Weighted clusters for a compass-type model on a partly bond-decorated hexagonal close-packed lattice, K = (−1, −0.5)

Spins 1/2 with Pauli matrices σ = (X, Y, Z) sit on the infinite hexagonal close-packed lattice with an extra site on each bond of one kind. Its 3D cell has eight sites (A1, A2, B1 to B6), and A1(1,0,0) is A1 shifted by (1,0,0) cells. Each cell's 18 bonds form two symmetry classes:
class 1, K₁ = −1: x-bonds A1–A1(1,0,0), A1–A1(0,1,0), A1–A1(1,1,0), A2–A2(1,0,0), A2–A2(0,1,0), A2–A2(1,1,0) (original bonds, making sheets)
class 2, K₂ = −0.5: y-bonds A1–B1, A1–B2, A1–B3, A1–B4, A1–B5(0,1,0), A1–B6(−1,0,0); z-bonds A2–B1(0,−1,−1), A2–B2, A2–B3(0,0,−1), A2–B4(1,0,−1), A2–B5, A2–B6 (making a connected net)
H = Σ K σᵞᵢσᵞⱼ counts each bond once. Here γ is the bond's own axis. Bound the ground-state energy per site, e.

Bounds are rounded outwards (lower ones down, upper ones up). Gaps and percentages come from the printed numbers.

Let k₁, k₂ be the means of ⟨σᵞσᵞ⟩ over each class. Then e = −0.75 k₁ − 0.75 k₂. A symmetry that permutes the bonds' axes permutes X, Y and Z with them, by a rotation that includes time reversal if the permutation is odd. A site's half of its bonds splits by axis into anticommuting sums, with norms (3, 1.5) at A1 and (0.25, 0.25) at B1. Their squares add, so e ≥ −(1/4)√(3² + 1.5²) − (3/4)√(0.25² + 0.25²) ≥ −1.1037.

Any state bounds e from above. These repeat a unit along the given cell vectors, perhaps with commuting or disjoint gates on top, so that interval arithmetic can evaluate them on the infinite lattice.
optimized unit | repeated by | e ≤
eight unentangled spins | (1,0,0) (0,1,0) (0,0,1) | −0.8437
eight spins with 18 commuting gates exp(−iθSᶻSᶻ), one a bond, in local axes | (1,0,0) (0,1,0) (0,0,1) | −0.8602
one 16-site cluster | (1,2,0) (1,0,0) (0,0,1) | −0.8554
one 16-site cluster joined by two 4-site gates | (1,2,0) (1,0,0) (0,0,1) | −0.8596

For Anderson's cluster bound, spread one cell's total couplings, −6 for k₁ and −6 for k₂, over the matching terms in a cluster, to make an operator W. Averaged over its symmetry copies, ⟨W⟩ = 8e in the ground state, so e ≥ λ/8 for its lowest eigenvalue λ. The weights can be tuned, and other terms added with weights that cancel over equivalent places, since neither changes that average. These are five of 38 clusters tried with tuned weights, each the best trade-off of bound and simplicity in its size range, except IV, picked as a weaker contrast:
I, B1 with its two neighbours and three further sites: B1, A1, A2(0,1,1), B5(0,1,0), A1(0,1,0), A1(1,1,0)
II, a hexagon with two of its 36 neighbours: A1, B2, A2, A2(1,1,0), B2(1,1,0), A1(1,1,0), A1(1,0,0), A2(0,1,0)
III, B1 with its two neighbours and eight further sites: B1, A1, A2(0,1,1), A1(0,1,0), A2(0,0,1), A1(1,1,0), A2(−1,0,1), B3, B4, B3(0,1,0), B4(1,1,0)
IV, a class-1 triangle with six of its 27 neighbours and two further sites: A1, A1(1,0,0), A1(0,−1,0), B2, B3, B5, B6, B1(0,−1,0), B4(1,0,0), A2, A2(0,0,1)
V, B1 with its two neighbours and ten further sites: B1, A1, A2(0,1,1), B5(0,1,0), B5(0,1,1), A1(0,1,0), A2(0,0,1), A1(1,1,0), A2(−1,0,1), B3, B4, B3(0,1,0), B4(1,1,0)

The table has certified lower bounds on e, with the number of free weights in brackets. The gap is from a row's best bound to the best trial state's energy, relative to that energy's magnitude, 0.8602.
cluster | sites | bonds by class | equal weights | tuned weights | added pair terms | added four-site terms | gap | seconds
I | 6 | 3+3 | −1.1124 | −0.9729 (3) | −0.9729 (16) | −0.9725 (46) | 13% | 0.4
II | 8 | 6+4 | −0.9898 | −0.9712 (1) | −0.9712 (8) | −0.9684 (63) | 13% | 0.6
III | 11 | 6+10 | −0.9620 | −0.9416 (3) | −0.9317 (21) | not run | 8.3% | 2
IV | 11 | 3+12 | −1.1466 | −0.9587 (1) | −0.9587 (4) | not run | 11% | 0.7
V | 13 | 6+12 | −0.9707 | −0.9356 (4) | −0.9269 (27) | not run | 7.8% | 57
On V, tuned weights close 32% of the gap from −0.9707 and added pair terms 7.9%.

Number the sites of III from 1 to 11. Each row's terms share its weight evenly.
for | terms | equal weight | mean in a ground state of that W | tuned weight
k₁ | 2–4, 2–6, 3–5, 3–7 | −4 | 0.732 | −7.5
k₁ | 4–6, 5–7 | −2 | 0.876 | 1.5
k₂ | 1–2, 1–3 | −1.2 | 0.529 | −2.3
k₂ | 2–8, 2–9, 3–10, 3–11 | −2.4 | 0.598 | −2.6
k₂ | 4–10, 5–8, 6–11, 7–9 | −2.4 | 0.394 | −1.1
Equal weights let k₂ be 0.394 on 4–10 but 0.598 on the equivalent 2–8. Tuning gives these two terms the weights −0.28 and −0.65, and both means become 0.478 in a mixture of the tuned W's lowest states. With these rounded weights, interval Cholesky factorization proves W ≥ −7.5329, so e ≥ −0.9417. The table's −0.9416 comes from a separate certificate, with the weights tuned to seven decimals.

That optimum still tells apart operators that the lattice makes equivalent. Added terms equalize the set below, the best of up to four tried, using one of the 18 further free weights.
added terms | mean beforehand | weight
Y₁Y₈, Y₁Y₉, Z₁Z₁₀, Z₁Z₁₁ | 0.636 | −0.66
Y₈Y₉, Z₁₀Z₁₁ | 0.778 | 0.66
The five earlier weights are now −7.05, 1.05, −1.97, −2.98, −1.05. With this rounding, W ≥ −7.4536, so e ≥ −0.9317, a gain of 0.01.

The best lower bound is the table's entry for V with added pair terms, whose certificate isn't printed. So −0.9269 ≤ e ≤ −0.8602, which is 0.0165 to 0.0832 below the unentangled state's −0.8437.
uncertified mean | optimum of cluster V | best trial state | difference × coefficient in e
k₁ | 0.7728 | 0.8506 | −0.0584
k₂ | 0.4630 | 0.2964 | 0.1250
The last column adds up to 0.0666, which differs from cluster V's gap of 0.0667 owing to rounding.

Retuning cluster III, without added terms, at other values of K₂ gives these bounds, beside its uncertified means:
K₂ | e ≥ | k₁ | k₂
−1.1 | −1.4565 | 0.57 | 0.62
−0.9 | −1.2729 | 0.62 | 0.60
−0.7 | −1.0986 | 0.68 | 0.56
−0.3 | −0.8197 | 0.90 | 0.32
−0.1 | −0.7570 | 0.99 | 0.10
0.3 | −0.8197 | 0.90 | −0.32
Used as a trial state at another K₂, the original ground state has energy e + (1.5 k₂)(K₂ + 0.5), which can't be below that row's bound. Since e ≤ −0.8602, K₂ = −0.1 gives k₂ ≥ (−0.7570 + 0.8602)/0.6 ≥ 0.172 and K₂ = −1.1 gives k₂ ≤ (−1.4565 + 0.8602)/(−0.9) ≤ 0.663.